Barta's bound for the XY model on a triangulated polyhedron with 16 vertices

For 16 spins 1/2, H = Σ (−SᵢˣSⱼˣ − SᵢʸSⱼʸ) over 42 bonds: the path 1–2–…–16, 1–3, 1–4, 1–5, 2–5, 2–6, 3–6, 3–9, 4–7, 4–8, 4–9, 5–7, 6–9, 6–10, 7–10, 7–11, 8–11, 8–13, 8–15, 9–13, 10–12, 10–13, 11–15, 11–16, 12–14, 12–16, 13–15, 14–16. Bound the lowest energy E with total Sᶻ = 0, and the step from E to the lowest energy with Sᶻ = 1.

Bounds are rounded outwards (lower ones down, upper ones up) unless marked “about”, and the stars' minima are rounded down. Errors and the step's range come from the printed bounds.

Every exchange element is −1/2, though the graph has odd loops, so E ≥ min Hψ/ψ for any ψ > 0 on the 12,870 configurations with 8 spins down. If a counts antiparallel bonds, ψ = 1 has Hψ/ψ = −0.5a. As a is at most 28 and averages 42×2×8×8/(16×15) = 112/5, −14 ≤ E ≤ −11.200.

Take ψ = tᵃ with t = 1.08. Exchanging an antiparallel bond's spins adds −½t^(the change in a) to the diagonal energy. The worst configuration at each a:
a | configurations | down spins of the worst | Hψ/ψ
28 | 190 | {1,5,6,8,9,11,12,14} | −½(12t⁻¹ + 16t⁻²) ≥ −12.415
27 | 504 | {2,3,5,8,9,11,12,14} | −½(t + 6 + 9t⁻¹ + 8t⁻² + 3t⁻³) ≥ −12.327
26 | 932 | {1,3,6,7,8,11,12,14} | −½(4t + 8 + 8t⁻¹ + 6t⁻²) ≥ −12.436
25 | 1456 | {1,2,4,8,9,11,12,14} | −½(4t² + 4t + 4 + 7t⁻¹ + 4t⁻² + 2t⁻³) ≥ −12.243
24 | 1564 | {2,3,4,7,8,11,12,14} | −½(6t² + 8t + 4 + 4t⁻¹ + 2t⁻²) ≥ −12.529
23 | 1872 | {1,2,4,7,8,11,12,14} | −½(3t⁴ + 4t² + 6t + 2 + 6t⁻¹ + t⁻² + t⁻³) ≥ −12.217
22 | 1956 | {1,3,4,7,10,11,12,14} | −½(2t³ + 9t² + 8t + 2 + t⁻²) ≥ −12.258
21 | 1448 | {1,2,7,8,10,11,12,13} | −½(3t⁴ + 3t³ + 6t² + 5t + 2 + 2t⁻¹) ≥ −12.056
20 | 1106 | {1,4,5,7,10,12,13,14} | −½(8t³ + 12t²) ≥ −12.038
19 | 656 | {1,2,6,9,10,12,13,14} | −½(3t⁶ + 2t⁵ + 3t⁴ + 2t³ + 2t² + 2t + 4t⁻¹ + t⁻³) ≥ −11.646
18 | 556 | {2,5,6,7,10,12,13,14} | −½(2t⁵ + 6t⁴ + 6t³ + 4t²) ≥ −11.663
17 | 328 | {2,3,5,6,7,10,11,12} | −½(3t⁶ + t⁵ + 3t⁴ + 3t³ + 2t² + 4t + t⁻¹) ≥ −10.835
16 | 176 | {2,3,6,9,10,12,13,14} | −½(6t⁶ + 4t⁵ + 4t³ + 2t²) ≥ −11.386
15 | 56 | {3,4,6…11} | −½(t⁶ + 3t⁵ + 5t⁴ + 6t³) ≥ −10.178
14 | 20 | {3…10} | −½(2t⁶ + 2t⁵ + 2t⁴ + 4t² + 4t) ≥ −8.910
13 | 16 | {1,2,3,4,6,7,8,9} | −½(t⁶ + t⁵ + 5t⁴ + t² + t + 3t⁻¹ + t⁻³) ≥ −7.839
12 | 24 | {2…9} | −½(3t⁶ + t⁵ + 4t⁴ + t² + 2t + 1) ≥ −8.000
10 | 8 | {1…8} | −½(3t⁶ + 2t⁴ + 2t³ + 2t² + t⁻²) ≥ −6.596
8 | 2 | {1…7,9} | −½(4t⁶ + 4t²) ≥ −5.507
So E ≥ −12.529. Raising t worsens the row a = 24, and lowering it a = 26. Numerically, those values of a hold 15% and 14% of the true state's weight.

For comparison, a star of d bonds with Sᶻ = m has its lowest level at −Δ/4 − ½√((d+1)²/4 + (Δ² − 1)m²) if |m| ≤ (d − 1)/2, where Δ = 0 is the zz coupling. Its polarized states, at Δd/4, lie higher. H is half the sum of the stars of 4, 5 and 6 bonds around every site, with the minima −½√(2.5² − 1×0.5²), −6/4 and −½√(3.5² − 1×0.5²), so E ≥ ½(−4×1.225 − 4×1.5 − 8×1.733) = −12.382.

The eigenvector certifies −11.69436 ≤ E ≤ −11.69435. Barta's and Rayleigh's bounds, each optimized, with parameters counted after symmetry and errors relative to that upper end:
  tᵃ (1 parameter): −12.496 (6.9%) and −11.603 (0.78%)
  a factor per bond (8 parameters): −12.245 (4.7%) and −11.628 (0.57%)
  + pairs at distance 2 (19 parameters, 0.3 s): −11.815 (1.0%) and −11.69394 (0.0035%)
  + all pairs (22 parameters, 0.1 s): −11.812 (1.0%) and −11.69396 (0.0033%)
Rayleigh's best t is about 1.117, and at its unrounded value Barta's bound is about −13.3.

With 7 spins down, such functions give [−11.636, −11.51008]. So by them alone the step lies between −11.636 + 11.69396 = 0.05796 and −11.51008 + 11.812 = 0.30192. That sector's eigenvector certifies [−11.51061, −11.51060], and the two eigenvectors narrow the difference to [0.18374, 0.18376].